Stability against breakup of charges (+2, +1, −2, −1) of masses (10, 5, 5, 1)

Four point charges move in continuous three-dimensional space, with H = Σ pᵢ²/2mᵢ + Σᵢ<ⱼ qᵢqⱼ/rᵢⱼ and ħ = 1. Particles 1 to 4 have charges +2, +1, −2, −1 and masses 10, 5, 5, 1. E is the bottom of the spectrum, at zero total momentum. Labels such as 13 name groups of particles. Is there a bound state, and by how much?

All bounds are rounded outwards (lower ones down, upper ones up). Percentages come from the printed numbers and, except the first trial function's, are rounded down.

By the HVZ theorem the continuum starts at the lowest breakup into two fragments. A trial energy proves binding only against lower bounds on those. A fragment with no attraction counts as 0, and a pair with attraction −g/r and ν = 1/mᵢ + 1/mⱼ has −g²/(2ν). Triples are bounded below by a verified local energy (Barta) or by their pairs. Upper bounds come from Gaussians or from their own breakups. Rounded outwards:
13: g = 4, ν = 0.3, energy [−26.666667, −26.666666]
14: g = 2, ν = 1.1, energy [−1.818182, −1.818181]
23: g = 2, ν = 0.4, energy −5
24: g = 1, ν = 1.2, energy [−0.416667, −0.416666]
123: [−26.720960, −26.666666], not shown to be below its pair 13
124: [−1.820620, −1.818181], not shown to be below its pair 14
134: [−26.710400, −26.666666], not shown to be below its pair 13
234: [−5.006440, −5.000000], not shown to be below its pair 23

The breakups are:
fragments | their charges | energy
13 + 24 | 0, 0 | [−27.083334, −27.083332]
134 + 2 | −1, +1 | [−26.710400, −26.666666]
123 + 4 | +1, −1 | [−26.720960, −26.666666]
14 + 23 | +1, −1 | [−6.818182, −6.818181]
234 + 1 | −2, +2 | [−5.006440, −5.000000]
124 + 3 | +2, −2 | [−1.820620, −1.818181]
12 + 34 | +3, −3 | 0
The lowest is 13 + 24.

A first trial function is exp(−Σ aᵢⱼrᵢⱼ²), with a₁₃ = 50, a₁₄ = 0.0076, a₂₃ = 0.048, a₂₄ = 0.19 and the rest zero. Its kinetic energy is (3/2)Σaν ≈ (3/2)(50 × 0.3 + 0.0076 × 1.1 + 0.048 × 0.4 + 0.19 × 1.2) ≈ 22.88. Each ⟨1/r⟩ is √(8/(πΩ)), where Ω is the pair's resistance in a network of conductances aᵢⱼ: Ω₁₂ = 18.10, Ω₁₃ = 0.02000, Ω₁₄ = 21.79, Ω₂₃ = 18.08, Ω₂₄ = 5.087, Ω₃₄ = 21.78. The potential energy is 2 × 0.3751 − 4 × 11.28 − 2 × 0.3419 − 2 × 0.3753 − 0.7075 + 2 × 0.3419 ≈ −45.83. The total, about −22.95, is 15% short of −27.083334.

Sums of such Gaussians, with every aᵢⱼ locally optimized as a random search adds terms, under a growing cap on their widths, give in ball arithmetic the upper bounds U. Margins are relative, and rounded down.
Gaussians | U | margin below −27.083334 | seconds
1 | −22.9878 | −15.2% | 0.09
3 | −26.8583 | −0.831% | 0.3
8 | −27.0575 | −0.0954% | 0.8
20 | −27.082148 | −0.00438% | 1.7
60 | −27.083102 | −8.57×10⁻⁴% | 3.4
200 | −27.083280 | −2.00×10⁻⁴% | 13

The best U stays 5.2×10⁻⁵ above the fragments' upper bound, with ⟨r₃₄⟩ = 72 in the last trial state. So no binding is found, though these bounds don't exclude it. A separate splitting of H into triples gives E ≥ −27.173, so the binding energy is at most 0.0897.